Proving Temple's hypothesis for ¹A₁g, ³Eu and ¹Eu in two electrons on charges 1/2, 3/2, 3/2, 3/2 and 3/2 (centred square, R = 1.5 bohr)

Two electrons move in the continuum around fixed point charges: X(2), X(3), X(4) and X(5) go round a square, at a distance R from X(1) at its centre, where R = 1.5. In atomic units Ĥ = h₁ + h₂ + 1/r₁₂, with h = −∇²/2 − (1/2)/r_X(1) − (3/2)/r_X(2) − (3/2)/r_X(3) − (3/2)/r_X(4) − (3/2)/r_X(5). Energies omit the Coulomb energy among the centres, 4·(3/4)/1.5 + 4·(9/4)/2.121 + 2·(9/4)/3 ≈ 7.743. The point group is D4h, with X(1) at (0, 0, 0) and X(2) at (1.50, 0, 0) and the others placed by symmetry. In each of the sectors ¹A₁g (totally symmetric), ³Eu (transforming like x) and ¹Eu, the levels are E₀ ≤ E₁ ≤ …, with each multiplet counted once. How much repulsion must a bound on E₁ keep for Temple's inequality to bound E₀?

Bounds are rounded outwards (lower ones and ρ down, upper ones up). Gaps and widths come from the printed numbers, and the gaps are rounded up.

For a normalized ψ of K symmetrized correlated Gaussians, λ = ⟨Ĥ⟩ is an upper bound and r = (Ĥ − λ)ψ is the residual. If λ < ρ ≤ E₁, then (Ĥ − E₀)(Ĥ − ρ) ≥ 0, which gives Temple's E₀ ≥ λ − ‖r‖²/(ρ − λ). Even with half its kinetic energy, h is certified to stay above −5.3. So with T the electrons' kinetic energy and any s > 0, Ĥ + c ≥ (T + s)/2 for c = 10.6 + s/2. Dividing the product by Ĥ + c discounts the residual's short wavelengths, and gives the weighted bound E₀ ≥ λ − μ(ρ + c)/(ρ − λ) for a certified μ ≥ 2⟨r|(T + s)⁻¹|r⟩. Both norms are rounded up far enough to cover the rounding of λ.

The states of h below −1.05 are counted by the eigenvalues above 1 of its Birman–Schwinger kernel. Expanding that in 1425 Sturmians, with a bound on the rest, shows that eigenvalue number 27 is at most 0.969, so there are only 26: 5×a₁g + 4×eu + 2×b₁g + 3×a₂u + 2×b₂g + 2×eg + b₂u + b₁u. Gaussian orbitals |i⟩ approximate those, and 2×eu + 2×a₁g + b₂g + eg more, marked °, allow for correlation. Bounds on their residuals prove h ≥ Σ eᵢ|i⟩⟨i| − 1.05(1 − P), where P projects on all 35. These are the main ones used below, with their radius about the centre of charge, their mean inverse distance from each kind of centre (which shows where they sit) and their e:

orbital | √⟨r²⟩ | ⟨1/r_X(1)⟩ | ⟨1/r_X(2)⟩ | e
1a₁g | 1.36 | 1.01 | 0.72 | −3.901
1eu | 1.67 | 0.70 | 0.75 | −3.302
1b₁g | 1.83 | 0.61 | 0.79 | −2.840
2a₁g | 2.0 | 0.94 | 0.59 | −2.272
1b₂g | 2.2 | 0.52 | 0.51 | −2.012
3a₁g | 2.6 | 0.47 | 0.43 | −1.784
2eu | 3.1 | 0.41 | 0.40 | −1.630
3eu | 2.6 | 0.49 | 0.49 | −1.529
2b₁g | 3.6 | 0.34 | 0.36 | −1.341
5eu° | 2.9 | 0.63 | 0.50 | −0.928
6eu° | 2.6 | 0.56 | 0.65 | −0.823

Without repulsion a configuration has its bare energy, the sum of its e. A state with an electron outside P is only known to lie above −3.901 − 1.05 = −4.951, a ceiling on every bound from these orbitals. Bazley's projection restores part of the repulsion: by Cauchy–Schwarz, 1/r₁₂ is at least the operator that is (Q r₁₂ Q)⁻¹ on a set Q of configurations and 0 elsewhere, so that replacement lowers every level. A bound is set either by an eigenvalue of the matrix inside Q or by something left outside. Q starts from the lowest two configurations. Each later step adds the lowest one outside if that holds the bound down, and otherwise the one that gains most at that step. The first few give a certificate: with their bare energies D on a diagonal and a rounded matrix M ≥ Q r₁₂ Q, completing squares in D + M⁻¹ − x leaves as many negative ones as there are eigenvalues below x. That is done with the exact M⁻¹ and shown rounded, without terms under 0.0005, and rounding M and x can leave it a little below the table's row for the same configurations. The conclusions use each table's last row, and not these short certificates. Each table also shows how far below λ the two bounds on E₀ fall with that ρ, rounded up.

¹A₁g has 7·8/2 (a₁g⊗a₁g) + 6·7/2 (eu⊗eu) + 2·3/2 (b₁g⊗b₁g) + 3·4/2 (a₂u⊗a₂u) + 3·4/2 (b₂g⊗b₂g) + 3·4/2 (eg⊗eg) + 1·2/2 (b₂u⊗b₂u) + 1·2/2 (b₁u⊗b₁u) = 72 configurations. With K = 128 (49 s), λ = −7.1543975, ‖r‖² = 0.0429, s = 2, c = 11.6 and μ = 6.40×10⁻⁶.

added to Q | its bare energy | ρ set by | ρ | ρ − λ | Temple gap | weighted gap
nothing |  | (1eu)² | −6.604 | 0.5503975 | 0.0780 | 0.0000581
(1a₁g)² | −3.901 − 3.901 = −7.802 | (1eu)² | −6.604 | 0.5503975 | 0.0780 | 0.0000581
(1eu)² | −3.302 − 3.302 = −6.604 | 1a₁g 2a₁g | −6.173 | 0.9813975 | 0.0438 | 0.0000354
1a₁g 2a₁g | −3.901 − 2.272 = −6.173 | Q's matrix | −6.066 | 1.0883975 | 0.0395 | 0.0000326
(1b₁g)² | −2.840 − 2.840 = −5.680 | Q's matrix | −6.045 | 1.1093975 | 0.0387 | 0.0000321
1eu 2eu | −3.302 − 1.630 = −4.932 | Q's matrix | −6.034 | 1.1203975 | 0.0383 | 0.0000318
1eu 5eu° | −3.302 − 0.928 = −4.230 | Q's matrix | −6.027 | 1.1273975 | 0.0381 | 0.0000317
all 72 |  | Q's matrix | −5.992 | 1.1623975 | 0.0370 | 0.0000309

Dropping the repulsion already gives ρ > λ. For the first three, with x = −6.067:

rows of M | rows of M⁻¹, to four decimals | diagonal of D + M⁻¹ − x
1.775  −0.534  0.437 | 0.6296  0.1388  −0.0994 | −1.1054
−0.534  2.085  −0.472 | 0.1388  0.5358  0.0911 | −0.0012
0.437  −0.472  2.110 | −0.0994  0.0911  0.5149 | 0.4089

The quadratic form is about −1.105(v₁ − 0.126v₂ + 0.090v₃)² + 0.418(v₃ + 0.188v₂)² + 0.0014v₂². Outside Q nothing is below 1a₁g 3a₁g at −5.685, so E₁ ≥ −6.067, against the table's −6.066.

³Eu has 7·6 (a₁g⊗eu) + 6·2 (eu⊗b₁g) + 6·3 (eu⊗b₂g) + 3·3 (a₂u⊗eg) + 3·1 (eg⊗b₂u) + 3·1 (eg⊗b₁u) = 87 configurations. With K = 256 (110 s), λ = −6.7432147, ‖r‖² = 0.0279, s = 2, c = 11.6 and μ = 2.59×10⁻⁶.

added to Q | its bare energy | ρ set by | ρ | ρ − λ | Temple gap | weighted gap
nothing |  | 1eu 1b₁g | −6.142 | 0.6012147 | 0.0465 | 0.0000236
1a₁g 1eu | −3.901 − 3.302 = −7.203 | 1eu 1b₁g | −6.142 | 0.6012147 | 0.0465 | 0.0000236
1eu 1b₁g | −3.302 − 2.840 = −6.142 | Q's matrix | −5.761 | 0.9822147 | 0.0285 | 0.0000154
1b₁g 3eu | −2.840 − 1.529 = −4.369 | Q's matrix | −5.755 | 0.9882147 | 0.0283 | 0.0000154
1eu 1b₂g | −3.302 − 2.012 = −5.314 | Q's matrix | −5.752 | 0.9912147 | 0.0282 | 0.0000153
1eu 2b₁g | −3.302 − 1.341 = −4.643 | Q's matrix | −5.750 | 0.9932147 | 0.0281 | 0.0000153
1b₁g 6eu° | −2.840 − 0.823 = −3.663 | Q's matrix | −5.748 | 0.9952147 | 0.0281 | 0.0000153
all 87 |  | Q's matrix | −5.738 | 1.0052147 | 0.0278 | 0.0000152

Dropping the repulsion already gives ρ > λ. For the first three, with x = −5.756:

rows of M | rows of M⁻¹, to four decimals | diagonal of D + M⁻¹ − x
2.37  −0.32  −0.06 | 0.4295  0.0533  0.0151 | −1.0175
−0.32  2.69  −0.39 | 0.0533  0.3853  0.0497 | −0.0007
−0.06  −0.39  3.09 | 0.0151  0.0497  0.3302 | 1.7172

The quadratic form is about 1.717(v₃ + 0.009v₁ + 0.029v₂)² − 1.018(v₁ − 0.052v₂)² + 0.0006v₂². Outside Q nothing is below 1eu 2a₁g at −5.574, so E₁ ≥ −5.756, against the table's −5.755.

¹Eu has 7·6 (a₁g⊗eu) + 6·2 (eu⊗b₁g) + 6·3 (eu⊗b₂g) + 3·3 (a₂u⊗eg) + 3·1 (eg⊗b₂u) + 3·1 (eg⊗b₁u) = 87 configurations. With K = 256 (110 s), λ = −6.4893374, ‖r‖² = 0.0442, s = 2, c = 11.6 and μ = 4.71×10⁻⁶.

added to Q | its bare energy | ρ set by | ρ | ρ − λ | Temple gap | weighted gap
nothing |  | 1eu 1b₁g | −6.142 | 0.3473374 | 0.128 | 0.0000741
1a₁g 1eu | −3.901 − 3.302 = −7.203 | 1eu 1b₁g | −6.142 | 0.3473374 | 0.128 | 0.0000741
1eu 1b₁g | −3.302 − 2.840 = −6.142 | 1eu 2a₁g | −5.574 | 0.9153374 | 0.0483 | 0.0000311
1eu 2a₁g | −3.302 − 2.272 = −5.574 | Q's matrix | −5.540 | 0.9493374 | 0.0466 | 0.0000301
1eu 2b₁g | −3.302 − 1.341 = −4.643 | Q's matrix | −5.533 | 0.9563374 | 0.0463 | 0.0000299
1b₁g 2eu | −2.840 − 1.630 = −4.470 | 1a₁g 2eu | −5.531 | 0.9583374 | 0.0462 | 0.0000299
1a₁g 2eu | −3.901 − 1.630 = −5.531 | Q's matrix | −5.526 | 0.9633374 | 0.0459 | 0.0000297
all 87 |  | Q's matrix | −5.492 | 0.9973374 | 0.0444 | 0.0000289

Dropping the repulsion already gives ρ > λ. For the first three, with x = −5.541:

rows of M | rows of M⁻¹, to four decimals | diagonal of D + M⁻¹ − x
1.614  −0.456  0.020 | 0.6663  0.1660  0.0178 | −0.9957
−0.456  1.864  −0.316 | 0.1660  0.5913  0.0836 | −0.0097
0.020  −0.316  2.194 | 0.0178  0.0836  0.4677 | 0.4347

The quadratic form is about −0.996(v₁ − 0.167v₂ − 0.018v₃)² + 0.435(v₃ + 0.199v₂)² + 0.0007v₂². Outside Q nothing is below 1a₁g 2eu at −5.531, so E₁ ≥ −5.541, against the table's −5.540.

Below, E₀ is enclosed by λ and the smallest gap. Separate Ritz calculations bound E₁ from above. The width of E₀'s enclosure is given relative to the ionization energy (the ion's ground energy, from a separate trial function, less this level's upper bound: −3.900 + 7.154 = 3.254 for ¹A₁g, −3.900 + 6.743 = 2.843 for ³Eu, −3.900 + 6.489 = 2.589 for ¹Eu).

sector | leading configurations of E₀ → E₁ (uncertified) | E₀ | width | E₁ | E₁ − E₀
¹A₁g | (1a₁g)² (95%) → (1eu)² (86%) | [−7.1544284, −7.1543975] | 0.00095% | [−5.992, −5.953] | [1.162, 1.202]
³Eu | 1a₁g 1eu (99%) → 1eu 1b₁g (98%) | [−6.7432299, −6.7432147] | 0.00053% | [−5.738, −5.727] | [1.005, 1.017]
¹Eu | 1a₁g 1eu (93%) → 1eu 1b₁g (78%) | [−6.4893663, −6.4893374] | 0.0011% | [−5.492, −5.433] | [0.997, 1.057]

The lowest triplet is ³Eu, as the same methods give ³B₁g ≥ −6.255, ³A₂g ≥ −6.128, ³A₂u ≥ −5.830 and at least −5.698 in every other sector.